Six particles with a power-law potential in one dimension: the lowest level of each permutation symmetry

Six particles of equal mass move in the one-dimensional continuum at zero total momentum, with H = Σpᵢ²/2m + Σv(rᵢⱼ) over 15 pairs and v(r) = r^(5/2). Units are ħ = m = 1. Functions of their positions are sorted by Young diagrams, from the symmetric [6] to the antisymmetric [1,1,1,1,1,1]. Bound the bottom E of the spectrum for each diagram. Which orderings follow?

Bounds and ranges are rounded outwards (lower ends down, upper ends up). Gaps come from the printed numbers.

Pairs. At zero total momentum H is the sum over pairs of ap² + v with a = 2/6 (Hall–Post), so an even pair is above that operator's lowest even level, and an odd pair above its lowest odd one. These are at least 0.547 and 1.761. On average, even pairs outnumber odd ones by the diagram's content, Σ(column − row).
Stars. H is also half the sum, over each choice of a central particle, of the others moving independently around it in ap² + v with a = 1/5 (Lévy-Leblond). They must fill its levels as if each column of the diagram were one kind of fermion. Let Fₙ be the sum of the lowest n, and F′ₙ the same for particles that must vanish at the centre, which see each odd level twice. A column of length n then contributes [(6 − n)Fₙ + nF′ₙ₋₁]/2. The lowest states are at or above 0.412, 1.325, 2.342, 3.399, 4.495 and 5.616.
diagram | content | even, odd pairs | pairs: E ≥ | star sum | stars: E ≥
[6] | 15 | 15, 0 | 8.20 | 15 F₁ | 6.18
[5,1] | 9 | 12, 3 | 11.84 | 2 F₂ + F′₁ + 10 F₁ | 8.91
[4,2] | 5 | 10, 5 | 14.27 | 4 F₂ + 2 F′₁ + 5 F₁ | 11.65
[4,1,1] | 3 | 9, 6 | 15.48 | 1.5 F₃ + 1.5 F′₂ + 7.5 F₁ | 13.18
[3,3] | 3 | 9, 6 | 15.48 | 6 F₂ + 3 F′₁ | 14.39
[3,2,1] | 0 | 7.5, 7.5 | 17.31 | 1.5 F₃ + 1.5 F′₂ + 2 F₂ + F′₁ + 2.5 F₁ | 15.92
[3,1,1,1] | −3 | 6, 9 | 19.13 | F₄ + 2 F′₃ + 5 F₁ | 21.63
[2,2,2] | −3 | 6, 9 | 19.13 | 3 F₃ + 3 F′₂ | 20.18
[2,2,1,1] | −5 | 5, 10 | 20.34 | F₄ + 2 F′₃ + 2 F₂ + F′₁ | 24.37
[2,1,1,1,1] | −9 | 3, 12 | 22.77 | 0.5 F₅ + 2.5 F′₄ + 2.5 F₁ | 30.63
[1,1,1,1,1,1] | −15 | 0, 15 | 26.41 | 3 F′₅ | 45.19
Stars beat pairs for [3,1,1,1], [2,2,2], [2,2,1,1], [2,1,1,1,1] and [1,1,1,1,1,1].

Upper bounds come from one determinant for each column, a product that has exactly that symmetry because the columns fill nested sets of oscillator orbitals, the lowest being exp(−r²/2s). With Q quanta, their internal kinetic energy is (Q + 2.5)/2s, and their potential energy is a sum of Talmi integrals Iₖ, the means of v in the densities r²ᵏ exp(−r²/2s). As v is convex in r², any tangent α + λr² lies below it, and that solvable problem bounds E from the same side (envelope theory). The gap to the best lower bound is relative to the trial state's kinetic energy.
diagram | Q | ⟨V⟩ | s | E ≤ | envelope: E ≥ | gap
[6] | 0 | 15I₀ | 0.273 | 8.23 | 7.49 | 0.66%
[5,1] | 1 | 12I₀ + 3I₁ | 0.265 | 11.88 | 10.89 | 0.61%
[4,2] | 2 | (39/4)I₀ + (9/2)I₁ + (3/4)I₂ | 0.26 | 15.60 | 14.40 | 14%
[4,1,1] | 3 | (69/8)I₀ + (45/8)I₁ − (9/8)I₂ + (15/8)I₃ | 0.253 | 19.54 | 18.00 | 14%
[3,3] | 3 | (33/4)I₀ + (9/2)I₁ + (9/4)I₂ | 0.255 | 19.38 | 18.00 | 13%
[3,2,1] | 4 | (111/16)I₀ + (111/16)I₁ − (27/16)I₂ + (45/16)I₃ | 0.251 | 23.35 | 21.67 | 13%
[3,1,1,1] | 6 | (43/8)I₀ + (595/64)I₁ − (141/16)I₂ + (485/32)I₃ − (175/16)I₄ + (315/64)I₅ | 0.243 | 31.49 | 29.20 | 13%
[2,2,2] | 6 | (321/64)I₀ + (129/16)I₁ − (81/32)I₂ + (45/16)I₃ + (105/64)I₄ | 0.245 | 31.27 | 29.20 | 12%
[2,2,1,1] | 7 | (135/32)I₀ + (651/64)I₁ − 9I₂ + (465/32)I₃ − (315/32)I₄ + (315/64)I₅ | 0.241 | 35.44 | 33.04 | 12%
[2,1,1,1,1] | 10 | a sum up to I₇ | 0.234 | 48.04 | 44.82 | 12%
[1,1,1,1,1,1] | 15 | a sum up to I₉ | 0.227 | 69.46 | 65.14 | 11%

What follows. The bounds order 53 of the 55 pairs of diagrams, through chains of these steps: [6] is below [5,1]; [5,1] is below [4,2]; [4,2] is below [4,1,1] and [3,3]; [4,1,1] and [3,3] are below [3,2,1]; [3,2,1] is below [3,1,1,1] and [2,2,2]; [3,1,1,1] and [2,2,2] are below [2,2,1,1]; and more. The step from [6] to [5,1] costs between 3.610 and 3.680.